Deep tunnelling of CF₃ in 2-bromo-1,1,1-trifluoroethane

The CF₃ group of 2-bromo-1,1,1-trifluoroethane (SMILES FC(F)(F)CBr) turns about its C–C bond. In cm⁻¹, on 2π-periodic functions,

H = −0.587 d²/dφ² + V, V = 1571(1 − cos 3φ)/2 + 18(1 − cos 6φ)/2.

V was fitted to MP2/def2-TZVP energies along a relaxed scan, and F = 0.587 comes from the reduced moment of inertia; the rounded numbers define H.

The ground state, of energy E₀, has period 2π/3. The lowest level whose state gains a phase exp(2πi/3) over that angle lies higher by δ. Bound δ without subtracting two energies. All claims are about this model, not about experiment.

Bounds on E₀, δ and the integrals M and R are rounded outwards (lower ones down, upper ones up), but the tabulated q± and ψ± to the nearest. Ratios, percentages and bounds on δ come from the printed numbers.

Put θ = 3φ, let ψ be the ground state, and write M = ∫ψ² dθ and R = ∫ψ⁻² dθ over one period. Write the other state as fψ, with f(θ + 2π) = exp(2πi/3)f(θ). Then δ = min 5.283∫ψ²|f′|²/∫ψ²|f|². Over any period f changes by √3|f|, so by Cauchy–Schwarz 3|f|² ≤ R∫ψ²|f′|², and δ ≥ 15.849/(MR). Since 4·18 < 1571, V rises all the way from θ = 0 to π, and ψ falls. Now try f = 1 + (exp(2πi/3) − 1)t, with t(θ) = R⁻¹∫₀^θ ψ⁻². It has |f|² = 1 − 3t(1 − t), and ψ²t ≤ θ/R up to π, so ∫ψ²|f|² ≥ M − 3π²/R and δ ≤ 15.849/(MR − 3π²).

A rough E₀ is enough. With c = cos θ, exp(8.7c) has local energy 403.6297 − 739.5379c + 381.8703c² ≥ 45.57, which is Barta's lower bound. The state cos^34(θ/2) has ⟨c⟩ = 34/35 and energy 5.283·34²/268 + 1571/70 + 18·69/(35·36) ≈ 22.788 + 22.443 + 0.986. So 45.57 ≤ E₀ ≤ 46.22.

Start at the barrier top with ψ = 1, ψ′ = 0, and follow ψ″ = qψ, q = (V − E₀)/5.283, into the well. By Sturm's comparison a larger q makes ψ larger. On 6 steps of 30°, use q₊ = (max V − 45.57)/5.283 or q₋ = (min V − 46.22)/5.283, with values of ψ± at each step's end:

θ | V | q₋ | q₊ | ψ₋ | ψ₊
180° to 150° | 1571.0 to 1470.3 | 269.6 | 288.7 | 2710 | 3660
150° to 120° | 1470.3 to 1191.8 | 216.8 | 269.7 | 6380000 | 2.02×10⁷
120° to 90° | 1191.8 to 803.5 | 143.3 | 217.0 | 3.76×10⁹ | 4.77×10¹⁰
90° to 60° | 803.5 to 406.3 | 68.15 | 143.5 | 3.47×10¹¹ | 2.81×10¹³
60° to 30° | 406.3 to 109.7 | 12.02 | 68.27 | 3.56×10¹² | 2.61×10¹⁵
30° to 0° | 109.7 to 0.0 | −8.749 | 12.15 | held | 2.70×10¹⁶

The first entries are cosh(16.42π/6) and cosh(16.99π/6). ψ₋ is held constant from the step on which it would turn down, since the true ψ keeps rising. Integrating exactly, M ≤ 2∫ψ₊² ≤ 1.93×10³² and R ≤ 2∫ψ₋⁻² ≤ 0.1219, which already proves δ ≥ 6.73×10⁻³¹ cm⁻¹. The table refines the steps, and its starred rows use 46.2076 ≤ E₀ ≤ 46.2078, from 23 plane waves and a Schur complement.

steps | M | R | δ | upper/lower | time
6 | [1.66×10²⁵, 1.93×10³²] | [0.1176, 0.1219] | [6.73×10⁻³¹, 8.12×10⁻²⁴] | 1.2×10⁷ | 1 ms
20 | [9.41×10²⁷, 1.22×10³⁰] | [0.11770, 0.11809] | [1.10×10⁻²⁸, 1.44×10⁻²⁶] | 130 | 2 ms
100 | [6.71×10²⁸, 1.83×10²⁹] | [0.117714, 0.117770] | [7.35×10⁻²⁸, 2.01×10⁻²⁷] | 2.7 | 9 ms
500 | [9.88×10²⁸, 1.25×10²⁹] | [0.117721, 0.117753] | [1.07×10⁻²⁷, 1.37×10⁻²⁷] | 1.28 | 30 ms
2500 | [1.067×10²⁹, 1.154×10²⁹] | [0.117723, 0.117751] | [1.166×10⁻²⁷, 1.262×10⁻²⁷] | 1.082 | 200 ms
2500* | [1.068×10²⁹, 1.111×10²⁹] | [0.1177485, 0.1177497] | [1.211×10⁻²⁷, 1.261×10⁻²⁷] | 1.041 | 200 ms
20000* | [1.0864×10²⁹, 1.0917×10²⁹] | [0.11774901, 0.11774916] | [1.2329×10⁻²⁷, 1.2390×10⁻²⁷] | 1.0049 | 1.3 s

At 2500 steps the rough E₀ accounts for 49% of ln(upper/lower). In the end E₀ is known to 0.0002 cm⁻¹ and δ to 6.1×10⁻³⁰, or 0.49% of itself; subtraction would need both levels to 32 digits (uncertified, it gives 1.2359×10⁻²⁷). Half a tunnelling period of the CF₃ group in 2-bromo-1,1,1-trifluoroethane is about 1.4×10¹⁶ s. Mathieu's deep-well formula 31.698·√(2/π)·s^(3/4)·exp(−4√s), with s = 1571/5.283 ≈ 297.369 and the term 18(1 − cos 6φ)/2 ignored, gives 2.00×10⁻²⁷, or 1.62 times the lower bound.

Gaps and ratios use the printed bounds unless stated. Intermediate decimals and uncertified values are each rounded from full precision. The final bounds are the row with 20000 steps, and the worked staircase is the first row.